How much charge puts MgH¹²⁺'s 1sσ level at −800/9?

An electron in ℝ³ has H = −½Δ − λ(12/r_A + 1/r_B) in atomic units, with A and B fixed 0.15 apart. 1sσ is the lowest level with axial angular momentum 0. We enclose the coupling λ at which its energy is −800/9.

Bounds are rounded outwards (lower ones down, upper ones up), and the denominator ⟨P·WP⟩ is rounded down. Gaps come from the printed bounds.

Put ξ = (r_A+r_B)/0.15, η = (r_B−r_A)/0.15 and ψ = e^(−ξ)P(ξ,η). Times 2r_Ar_B, the equation becomes LP = λWP, with W = 1.95ξ + 1.65η ≥ 0.3 and
LP = −(ξ²−1)(P_ξξ − 2P_ξ) − 2ξ(P_ξ − P) − (1−η²)(P_ηη − P) + 2ηP_η.
L is symmetric for the weight e^(−2ξ), under which ξ and η are independent, with ⟨ξ⟩ = 3/2, ⟨ξ²⟩ = 5/2, ⟨η²⟩ = 1/3, ⟨η⁴⟩ = 1/5, ⟨η⁶⟩ = 1/7, ⟨η⁸⟩ = 1/9 and ⟨η¹⁰⟩ = 1/11.

λ is the lowest eigenvalue of this problem, and Temple's bound needs a floor ρ under the second. The values of 1/λ are the eigenvalues of the attraction relative to −½Δ + 800/9. For one charge Z they are (3/40)Z times 1 (once), 1/2, 1/3, …, from hydrogen's levels at m = 0. By Weyl's inequality, the sum's second is at most A's second plus B's first. So 1/λ₂ ≤ (9/10)(1/2) + (3/40)(1), and ρ = 40/21 will do. Adding the two top ones already gives λ ≥ 40/39.

L acts as
L(1) = 1 + 2ξ − η²,
L(η) = 3η + 2ξη − η³,
L(η²) = −2 + 7η² + 2ξη² − η⁴,
L(η³) = −6η + 13η³ + 2ξη³ − η⁵,
so P = 15 + 14η + 7η² + 2η³ has LP = 1 + 30ξ + 30η + 28ξη + 34η² + 14ξη² + 12η³ + 4ξη³ − 7η⁴ − 2η⁵ and WP = 29.25ξ + 24.75η + 27.3ξη + 23.1η² + 13.65ξη² + 11.55η³ + 3.9ξη³ + 3.3η⁴.
Then ⟨P·LP⟩/⟨P·WP⟩ ≈ 1537.232/1439.151, the mean, is between 1.06815 and 1.06816, so λ ≤ 1.06816. The residual f = LP − 1.07WP is
1 − 1.2975ξ + 3.5175η − 1.211ξη + 9.283η² − 0.6055ξη² − 0.3585η³ − 0.173ξη³ − 10.531η⁴ − 2η⁵.
Averaged over η, f² is about 6.753 − 8.112ξ + 2.858ξ², and its exact coefficients give ⟨f²⟩ ≤ 1.73. The variance is at most ⟨f²/W⟩/⟨P·WP⟩, and W ≥ 0.3 puts that under 1.73/(0.3×1439.151) ≤ 0.00401. Temple's bound, mean − variance/(ρ − mean), is λ ≥ 1.06815 − 0.00401/(40/21 − 1.06816) ≥ 1.0633.

Goerisch's device recovers what W ≥ 0.3 wastes: for any polynomial w, ⟨f²/W⟩ ≤ 2⟨fw⟩ − ⟨Ww²⟩ + ⟨(f−Ww)²⟩/0.3. From 5.77 at w = 0, the best w of degrees (0,1) in ξ and η gives 5.15 (λ ≥ 1.06387), (1,2) gives 2.97 (λ ≥ 1.06568), (1,4) gives 0.816 (λ ≥ 1.06747), (2,6) gives 0.569 (λ ≥ 1.06767) and (4,8) gives 0.522 (λ ≥ 1.06771).

At w = 0, dropping any term but the 15 from 15 + 14η + 7η² + 2η³ leaves only λ ≤ 1.23 without 14η, [0.41, 1.10] without 7η² and [1.014, 1.070] without 2η³.

Lehmann's method maximizes Temple's bound over all P of given degrees in ξ and η, still with ρ = 40/21. The small w has the same degrees as P, and the large w, which the gap refers to, one more in ξ and two more in η. Each row raises whichever degree turns out to help more.
degrees | λ ≥ (small w) | λ ≥ (large w) | λ ≤ | gap/λ | time
(0,0) | none | 0.770 | 1.254 | 45% | 1 ms
(0,1) | 0.837 | 1.038 | 1.088 | 4.7% | 2 ms
(0,2) | 1.0459 | 1.0639 | 1.0691 | 0.49% | 3 ms
(0,3) | 1.06528 | 1.06755 | 1.06811 | 0.052% | 4 ms
(0,4) | 1.06641 | 1.06778 | 1.06809 | 0.029% | 5 ms
(1,4) | 1.067835 | 1.067964 | 1.068004 | 0.0037% | 20 ms
(2,4) | 1.067962 | 1.067989 | 1.068001 | 0.0011% | 40 ms
(2,5) | 1.0679781 | 1.0679943 | 1.0680000 | 0.00053% | 60 ms
(3,5) | 1.0679956 | 1.0679985 | 1.0679998 | 0.00012% | 0.1 s

By scaling, charges 12 and 1 at the distance 0.15λ have the energy (−800/9)/λ². By the virial theorem, distance times energy falls as they part, so MgH¹²⁺ at 0.15 has 1sσ above (−800/9)/1.067998 ≥ −83.23.